Stability against breakup of p p p̄ K⁻ K⁻

Five point charges move in continuous three-dimensional space, with H = Σ pᵢ²/2mᵢ + Σᵢ<ⱼ qᵢqⱼ/rᵢⱼ and ħ = 1. Particles 1 to 5 are p, p, p̄, K⁻, K⁻, with charges +1, +1, −1, −1, −1 and masses 8.88, 8.88, 8.88, 4.672, 4.672 in muon masses, so that energies are in muonic hartree. Only Coulomb forces act, and nothing decays. E is the bottom of the spectrum, at zero total momentum, with identical particles symmetric in space. Labels such as 13 name groups of particles. Is there a bound state, and by how much?

All bounds are rounded outwards (lower ones down, upper ones up). Percentages come from the printed numbers and, except the first trial function's, are rounded down.

By the HVZ theorem the continuum starts at the lowest breakup into two fragments. A trial energy proves binding only against lower bounds on those. A fragment with no attraction counts as 0, and a pair with attraction −g/r and ν = 1/mᵢ + 1/mⱼ has −g²/(2ν). Triples are bounded below by a verified local energy (Barta) or by their pairs, and quadruples by a splitting into triples or by H₂'s clamped-nuclei curve. Upper bounds come from Gaussians or from their own breakups. Rounded outwards:
13 (p p̄), 23: g = 1, ν = 1/8.88 + 1/8.88, energy −2.22
14 (p K⁻), 15, 24, 25: g = 1, ν = 1/8.88 + 1/4.672, energy [−1.5307, −1.5306]
123 (p p p̄): [−2.3391, −2.3265], at least 4.7% below its pair 13
124 (p p K⁻), 125: [−1.6297, −1.6180], at least 5.7% below its pair 14
134 (p p̄ K⁻), 135, 234, 235: [−2.2237, −2.2200], not shown to be below its pair 13
145 (p K⁻ K⁻), 245: [−1.6115, −1.5997], at least 4.5% below its pair 14
1234 (p p p̄ K⁻), 1235: [−4.3494, −3.8760]
1245 (p p K⁻ K⁻): [−3.4907, −3.1728]
1345 (p p̄ K⁻ K⁻), 2345: [−2.6505, −2.2200]

The breakups, up to symmetry, are:
fragments | their charges | energy
1234 + 5 | 0, −1 | [−4.3494, −3.8760]
145 + 23 | −1, 0 | [−3.8315, −3.8197]
134 + 25 | −1, 0 | [−3.7544, −3.7506]
1245 + 3 | 0, −1 | [−3.4907, −3.1728]
123 + 45 | +1, −2 | [−2.3391, −2.3265]
1345 + 2 | −2, +1 | [−2.6505, −2.2200]
124 + 35 | +1, −2 | [−1.6297, −1.6180]
345 + 12 | −3, +2 | 0
The lowest is 1234 + 5.

A first trial function is exp(−Σ aᵢⱼrᵢⱼ²), with a₁₃ = a₂₃ = 2.4, a₁₄ = a₁₅ = a₂₄ = a₂₅ = 0.48 and the rest zero. Its kinetic energy is (3/2)Σaν ≈ (3/2)(2 × 2.4 × 0.2252 + 4 × 0.48 × 0.3267) ≈ 2.56. Each ⟨1/r⟩ is √(8/(πΩ)), where Ω is the pair's resistance in a network of conductances aᵢⱼ: Ω₁₂ = 0.5952, Ω₁₃ = Ω₂₃ = 0.3571, Ω₁₄ = Ω₁₅ = Ω₂₄ = Ω₂₅ = 1.190, Ω₃₄ = Ω₃₅ = 1.250, Ω₄₅ = 2.083. The potential energy is 2.068 − 2 × 2.670 − 4 × 1.463 + 2 × 1.427 + 1.106 ≈ −5.16. The total, about −2.60, is 40% short of −4.3494.

Sums of such Gaussians, symmetrized and with every aᵢⱼ locally optimized as a random search adds terms, under a growing cap on their widths, give in ball arithmetic the upper bounds U. Margins are relative, and rounded down.
Gaussians | U | margin below −4.3494 | below −3.8760 (no proof) | seconds
1 | −3.24 | −25.6% | −16.5% | 0.09
4 | −3.76 | −13.6% | −3.00% | 0.4
12 | −3.94 | −9.42% | 1.65% | 1.7
35 | −4.0025 | −7.98% | 3.26% | 4.9
100 | −4.0171 | −7.65% | 3.64% | 14
300 | −4.0197 | −7.59% | 3.70% | 61

The best U is 0.14 below the fragments' own upper bound, but two upper bounds prove nothing. Binding stays unproved until 1234 + 5 can be shown to lie above −4.0197. A separate splitting of H into triples gives E ≥ −6.182, so the binding energy is at most 2.31.

In the last trial state (⟨1/r⟩ is rounded so as to raise the energy, and ⟨r⟩ is uncertified):
pairs | qᵢqⱼ | ⟨1/r⟩ | ⟨r⟩ | ⟨r⟩ of the pair alone
12 | +1 | 1.7459 | 0.742 | –
13, 23 | −1 | 3.0877 | 0.546 | 0.338
14, 15, 24, 25 | −1 | 1.8591 | 0.872 | 0.490
34, 35 | +1 | 1.3768 | 0.983 | –
45 | +1 | 1.0731 | 1.22 | –